Electron capture from Li²⁺ (n = 3) into Ne⁹⁺ (n = 8)

An electron in ℝ³ has H = −½Δ − 10/r_A − 3/r_B in atomic units, with A and B fixed R apart. In ξ = (r_A+r_B)/R and η = (r_B−r_A)/R, the level 8iπ of NeLi¹²⁺ has axial angular momentum m = 1, one node in ξ and 5 nodes in η, and 9kπ has one more in η (the names are those of the united atom). How close do their energies E come for 15 ≤ R ≤ 25?

Bounds are rounded outwards (lower ones down, upper ones up). Percentages and the tables' bounds on the gap come from the printed numbers.

A's n = 8 parabolic state with n₁ = 1, n₂ = 5 has E ≈ −25/32 − 3/R − 72/(5R²) − 792/(25R³), and B's n = 3 state with n₂ = 0 has E ≈ −1/2 − 10/R + 15/R² + 10/R³. To order 1/R these uncertified curves meet at 7/(9/32) = 24.9, and with all their terms at 19.0. Their combinations have 5 + 0 = 5 or 6 nodes in η.

With E = −2p²/R², 2r_Ar_B(H−E) is the sum of X = −∂(ξ²−1)∂ + 1/(ξ²−1) + p²(ξ²−1) − 13Rξ on ξ > 1 and Y = −∂(1−η²)∂ + 1/(1−η²) + p²(1−η²) − 7Rη on |η| < 1. Both levels use X's second eigenvalue α, with Y's sixth or seventh β. Those never coincide, so 8iπ and 9kπ can't cross. As α + β grows with p and vanishes at a level, the level is above a trial energy exactly when α + β > 0 there. On Laguerre and Legendre series, X and Y are diagonal plus a sum of squares. Dropping the squares beyond a cut gives exact floors under α and β, and zeroing the coefficients beyond it gives ceilings.
At R = 19.4 and p = 13.58, 8iπ has α ≤ −175.74 and β ≤ 175.70, so α + β ≤ −0.04, and 9kπ has α ≥ −175.75 and β ≥ 175.82, so α + β ≥ 0.07. In Y, 184.4(1−η²) − 135.8η crests at η = −0.37 with the value 209.4, 33.7 above 8iπ's β ≈ 175.7, so the electron has to tunnel from B to A.

At 19.4, cuts at N Laguerre and L Legendre terms give:
N | L | 8iπ | 9kπ | apart by at least | time
3 | 14 | [−1.60, −0.97] | [−1.24, −0.90] | overlap | 20 ms
3 | 16 | [−1.10, −0.97] | [−1.05, −0.95] | overlap | 20 ms
4 | 18 | [−1.005, −0.979] | [−0.981, −0.974] | overlap | 20 ms
4 | 20 | [−0.9829, −0.9800] | [−0.9809, −0.9791] | overlap | 20 ms
5 | 23 | [−0.980343, −0.980321] | [−0.979514, −0.979493] | 0.000807 | 20 ms
6 | 26 | [−0.980325, −0.980324] | [−0.979497, −0.979496] | 0.000827 | 20 ms

From 15 to 25 the two trade places. The last column has each one's probability (uncertified) of being on B's side of the crest in Y's potential.
R | 8iπ | 9kπ | gap ≤ | on B
15 | [−1.113, −1.112] | [−1.062, −1.061] | 0.052 | 0.97, 0.06
19.3 | [−0.9825, −0.9824] | [−0.9811, −0.9810] | 0.0015 | 0.87, 0.13
19.35 | [−0.98132, −0.98131] | [−0.98034, −0.98033] | 0.00099 | 0.74, 0.26
19.4 | [−0.9803245, −0.9803244] | [−0.9794962, −0.9794961] | 0.000829 | 0.47, 0.53
19.45 | [−0.97949, −0.97948] | [−0.97852, −0.97851] | 0.00098 | 0.21, 0.79
19.5 | [−0.9788, −0.9787] | [−0.9775, −0.9774] | 0.0014 | 0.09, 0.91
25 | [−0.927, −0.926] | [−0.878, −0.877] | 0.050 | <0.01, >0.99

A table says nothing between its rows, but the product RE falls as R grows, by the virial theorem. So on a stretch [x, y] the gap is at least (y × 9kπ's floor at y − x × 8iπ's ceiling at x)/y. For instance,
on [23.8, 25], (23.8×0.935 − 25×0.878)/25 ≥ 0.0121;
on [22.8, 23.8], (22.8×0.943 − 23.8×0.896)/23.8 ≥ 0.00737;
on [22.04, 22.8], (22.04×0.95 − 22.8×0.912)/22.8 ≥ 0.00633;
on [19.407, 19.4152], (19.407×0.98019 − 19.4152×0.97922)/19.4152 ≥ 0.000556;
on [19.399, 19.407], (19.399×0.98034 − 19.407×0.97937)/19.407 ≥ 0.000565;
on [19.3909, 19.399], (19.3909×0.98049 − 19.399×0.97952)/19.399 ≥ 0.000560;
on [15.03, 15.95], (15.03×1.111 − 15.95×1.039)/15.95 ≥ 0.00791;
on [15, 15.03], (15×1.112 − 15.03×1.061)/15.03 ≥ 0.0487.
53 stretches prove a gap of at least 0.000500, 85 stretches (2.6 s) prove 0.000750, and 169 stretches (4.8 s) prove 0.000815. So the least gap is in [0.000815, 0.000829], which fixes it to 1.7%; its top end is 0.17% of Li²⁺'s n = 3 binding energy.

The slopes of the two series differ by 7/R² − 58.8/R³ − 125/R⁴ = 0.00966 at R = 19.4. With that, Landau–Zener theory (no bound) gives even odds of capture in one passage at the radial speed π(0.000829)²/(2 ln 2 × 0.00966) = 0.00016.